⁹¹Rh in the p1/2–g9/2 shell model with a Gaussian force

⁹¹Rh is modelled as seven protons and eight neutrons outside an inert ⁷⁶Sr core, in the finite basis of the orbits 1p1/2 and 0g9/2 at ε = 0 and 0.9 MeV. They interact only through the force v exp(−r₁₂²/b²), for oscillator orbitals of length b, with v = −30, −30, 6 and 6 MeV in triplet-even, singlet-even, triplet-odd and singlet-odd states. Bound the ground-state energy E, the lowest of 23,436 levels.

After allowing for any numerical error, bounds are rounded outwards (lower ones down, upper ones up). Gaps come from the printed numbers.

Diagonal elements of the interaction V, in MeV:
p1/2–p1/2, J = 0, 1: −0.78, −1.35
p1/2–g9/2, J = 4, 5: −1.10, −0.71 (T = 0) and 0.12, −0.47 (T = 1)
g9/2–g9/2, J = 0…9: −1.48, −0.81, −0.64, −0.64, −0.29, −0.53, −0.15, −0.64, −0.07, −1.69
Between J = 0 pairs in p1/2, g9/2, V ≈ [−0.78, −0.52; −0.52, −1.48].

Average over all determinants of protons (p1/2)² (g9/2)⁵, neutrons (p1/2)² (g9/2)⁶. Pair counts times means of the unrounded V, isospin 0 then 1, are 3·(−1.3538) + 3·(−0.7779) for p1/2–p1/2, 11·(−0.8862) + 33·(−0.2058) for p1/2–g9/2 and 16.5·(−0.9915) + 38.5·(−0.2307) for g9/2–g9/2. With Σε = 9.9, this centroid gives E ≤ −38.27.

H is the sum over 105 pairs of V + (ε₁ + ε₂)/14, whose lowest eigenvalues, with their (J, T), are at least −1.657 (0⁺, 1), −1.562 (9⁺, 0), −1.465 (1⁺, 0) and −1.034 (4⁻, 0). So E ≥ 105·(−1.657) ≥ −173.99. By Sasaki's bound one pair state holds at most (15 − 1)/2 = 7 pairs, so filling the multiplets gives E ≥ 21·(−1.657) + 84·(−1.562) ≥ −166.01.

Minimizing ⟨H⟩ over two-body density matrices that obey necessary conditions gives a lower bound. Coupled to good angular momentum, the matrix has 18 entries, with ⟨T²⟩ ≥ 3/4. D, Q and G require ⟨O†O⟩ ≥ 0 for O = aa, a†a† and a†a, and T1 and T2 require ⟨O†O + OO†⟩ ≥ 0 for a†a†a† and a†a†a, in blocks labelled by the rank, parity and isospin of O. Where a row's optimum clearly violates a block not yet imposed, one is named.
conditions | blocks, largest size | E ≥ | gap | violated eigenvalue | time
D | 14, 2 | −173.89 | 2335% | G(1⁺, 0): −13 | 10 ms
DQ | 28, 2 | −82.35 | 691% | G(9⁺, 0): −1.7 | 20 ms
DG | 38, 2 | −48.07 | 76% | Q(1⁺, 0): −0.049 | 30 ms
DQG | 52, 2 | −47.57 | 67% | T2(5/2⁺, 1/2): −0.28 | 40 ms
+T1 | 93, 5 | −46.75 | 52% | T2(5/2⁺, 1/2): −0.15 | 80 ms
+T2 | 140, 16 | −45.06 | 22% | – | 0.2 s
From above, Hartree–Fock (0.1 s) gives −42.88 and diagonalization in the better parity sector (11,700 states, 2 s) gives −43.84. So −45.06 ≤ E ≤ −43.84 MeV, with the lower bound from the +T2 row, whose own certificate isn't printed. Gaps to that upper bound are shares of 5.57 MeV, the trial state's gain below the centroid.

In the trial state, the DQG certificate's squares make up its gap of 3.73 MeV (G 57%, Q 43%). Of its 24 G blocks, these matter most. Listed, from unrounded values, are the lowest eigenvalue at the DQ optimum, the MeV lost if the block is dropped, its squares' value in the trial state, and the main transitions in its leading square.
block | eigenvalue | loss | value | transitions
(1⁺, 1) | −1.26 | 2.4 | 0.95 | 80% g9/2→g9/2, 20% p1/2→p1/2
(3⁺, 0) | −1.31 | 0.95 | 0.44 | 100% g9/2→g9/2
(1⁺, 0) | −1.46 | 0.82 | 0.13 | 58% g9/2→g9/2, 42% p1/2→p1/2
(7⁺, 0) | −1.66 | 0.47 | 0.48 | 100% g9/2→g9/2
(5⁻, 0) | −1.55 | 0.47 | 0.09 | 94% g9/2→p1/2, 6% p1/2→g9/2
(0⁺, 1) | −0.10 | 0.032 | 0.02 | 100% p1/2→p1/2

The orbits' occupations (uncertified), and the number of pairs in the fullest J = 0 isotriplet, with I the total spin:
optimum | p1/2 | g9/2 | pairs | ⟨I²⟩
DQ | 3.17 | 11.83 | 24.72 | −339.4
DQG | 3.87 | 11.13 | 3.89 | 10.9
+T1 | 3.64 | 11.36 | 4.24 | 39.1
+T2 | 3.82 | 11.18 | 3.45 | 0.7
Hartree–Fock | 4.00 | 11.00 | 3.00 | 39.4
diagonalization | 3.91 | 11.09 | 3.14 | 24.8

With ⟨H⟩ ≤ −43.84 added, the last rung proves that the lowest state has, on average, 2.62 to 4.00 nucleons in p1/2 and 10.99 to 12.38 in g9/2.